A particle in a wavy disc with the harmonics 4, 5 and 6

A hard wall follows (ρ cos t, ρ sin t), with ρ = 1 + 0.1 cos 4t + 0.05 cos 5t + 0.02 cos 6t. Bound the lowest eigenvalue λ of the continuum −∇² inside.

Bounds, including those on the sums u and v, are rounded outwards (lower ones down, upper ones up). Percentages come from the printed bounds.

The area is 1.00645π, so Faber–Krahn gives λ ≥ 5.746. In polar coordinates, these two sums solve −∇²ψ = k²ψ exactly, for k = 2.4 and 2.53:

u = J₀(2.4r) + 0.02 J₁(2.4r) cos θ + 0.03 J₂(2.4r) cos 2θ + 0.03 J₃(2.4r) cos 3θ + 2 J₄(2.4r) cos 4θ + 4 J₅(2.4r) cos 5θ + 9.4 J₆(2.4r) cos 6θ + 25 J₇(2.4r) cos 7θ
v = J₀(2.53r) − 0.15 J₁(2.53r) cos θ − 0.09 J₂(2.53r) cos 2θ − 0.1 J₃(2.53r) cos 3θ + 1.4 J₄(2.53r) cos 4θ + 2.4 J₅(2.53r) cos 5θ + 5.1 J₆(2.53r) cos 6θ + 15 J₇(2.53r) cos 7θ

Along the part of the wall that symmetry doesn't repeat, with each term rounded to four decimals and left out if that gives zero:

t | r | u on the wall | v on the wall
0° | 1.170 | −0.1883 + 0.0081 + 0.0143 + 0.0082 + 0.2153 + 0.1299 + 0.0751 + 0.0415 = 0.3041 | −0.2462 − 0.0531 − 0.0437 − 0.0302 + 0.1775 + 0.0976 + 0.0541 + 0.0351 = −0.0089
15° | 1.063 | −0.0734 + 0.0094 + 0.0118 + 0.0048 + 0.0789 + 0.0221 − 0.0057 = 0.0479 | −0.1377 − 0.0645 − 0.0365 − 0.0178 + 0.0656 + 0.0167 − 0.0049 = −0.1791
30° | 0.887 | 0.1507 + 0.0098 + 0.0057 − 0.0424 − 0.0325 − 0.0161 − 0.0058 = 0.0694 | 0.0864 − 0.0714 − 0.0182 − 0.0357 − 0.0249 − 0.0118 − 0.0049 = −0.0805
45° | 0.865 | 0.1808 + 0.0081 − 0.0030 − 0.0776 − 0.0236 + 0.0040 = 0.0887 | 0.1173 − 0.0592 + 0.0113 − 0.0654 − 0.0181 + 0.0034 = −0.0107
60° | 0.995 | 0.0088 + 0.0052 − 0.0064 − 0.0059 − 0.0632 + 0.0318 + 0.0308 + 0.0072 = 0.0083 | −0.0570 − 0.0370 + 0.0202 + 0.0220 − 0.0529 + 0.0241 + 0.0224 + 0.0061 = −0.0521
75° | 1.098 | −0.1135 + 0.0024 − 0.0120 − 0.0051 + 0.0879 + 0.0952 − 0.0266 = 0.0283 | −0.1762 − 0.0162 + 0.0371 + 0.0190 + 0.0729 + 0.0719 − 0.0225 = −0.0140
90° | 1.080 | −0.0930 − 0.0137 + 0.1663 − 0.0485 = 0.0111 | −0.1566 + 0.0425 + 0.1382 − 0.0351 = −0.0110
105° | 1.002 | 0.0004 − 0.0027 − 0.0112 + 0.0042 + 0.0647 − 0.0632 + 0.0145 = 0.0067 | −0.0653 + 0.0190 + 0.0351 − 0.0158 + 0.0540 − 0.0480 + 0.0123 = −0.0087
120° | 0.945 | 0.0729 − 0.0055 − 0.0061 + 0.0052 − 0.0530 − 0.0251 + 0.0231 − 0.0051 = 0.0064 | 0.0073 + 0.0392 + 0.0193 − 0.0196 − 0.0444 − 0.0192 + 0.0168 − 0.0043 = −0.0049
135° | 0.935 | 0.0856 − 0.0078 + 0.0036 − 0.1022 + 0.0339 − 0.0067 = 0.0064 | 0.0201 + 0.0559 − 0.0136 − 0.0858 + 0.0259 − 0.0057 = −0.0032
150° | 0.973 | 0.0363 − 0.0092 + 0.0063 − 0.0586 + 0.0498 − 0.0272 + 0.0107 = 0.0081 | −0.0295 + 0.0658 − 0.0198 − 0.0491 + 0.0379 − 0.0198 + 0.0091 = −0.0054
165° | 1.037 | −0.0429 − 0.0097 + 0.0115 − 0.0046 + 0.0727 − 0.0198 + 0.0049 = 0.0121 | −0.1079 + 0.0672 − 0.0360 + 0.0170 + 0.0606 − 0.0150 + 0.0041 = −0.0100
180° | 1.070 | −0.0816 − 0.0096 + 0.0137 − 0.0069 + 0.1613 − 0.0879 + 0.0461 − 0.0232 = 0.0119 | −0.1456 + 0.0659 − 0.0423 + 0.0255 + 0.1341 − 0.0665 + 0.0334 − 0.0196 = −0.0151

A fine grid with a bound on the second derivative proves u ≥ 0.0061 and v ≤ −0.0031 on the whole wall. As v(0) = 1, a nodal domain of v lies inside, so λ ≤ 2.53² = 6.4009. If u were negative somewhere inside, that nodal domain would have the level 2.4², and so by Faber–Krahn an area of at least 1.004π. For r ≤ 0.1, |Jₘ(x)| ≤ (x/2)ᵐ/m! gives u ≥ J₀(0.24) − 0.003 > 0. The remaining area 0.99645π is too small. So u is positive, and by Barta λ ≥ 2.4² = 5.76. Linear programs for the coefficients, which must leave a margin for the gaps in the grid, give:

highest order | lower | upper | gap/upper | time
0 | 4.22 | 8.04 | 48% | 0.2 s
1 | 4.60 | 7.23 | 36% | 0.3 s
2 | 4.70 | 7.22 | 35% | 0.4 s
4 | 5.44 | 6.61 | 18% | 0.5 s
7 | 5.83 | 6.34 | 8.0% | 0.7 s
11 | 5.96 | 6.21 | 4.0% | 1.1 s
17 | 6.01 | 6.16 | 2.4% | 1.6 s

The best lower bound, 6.01, beats Faber–Krahn by 4.6%.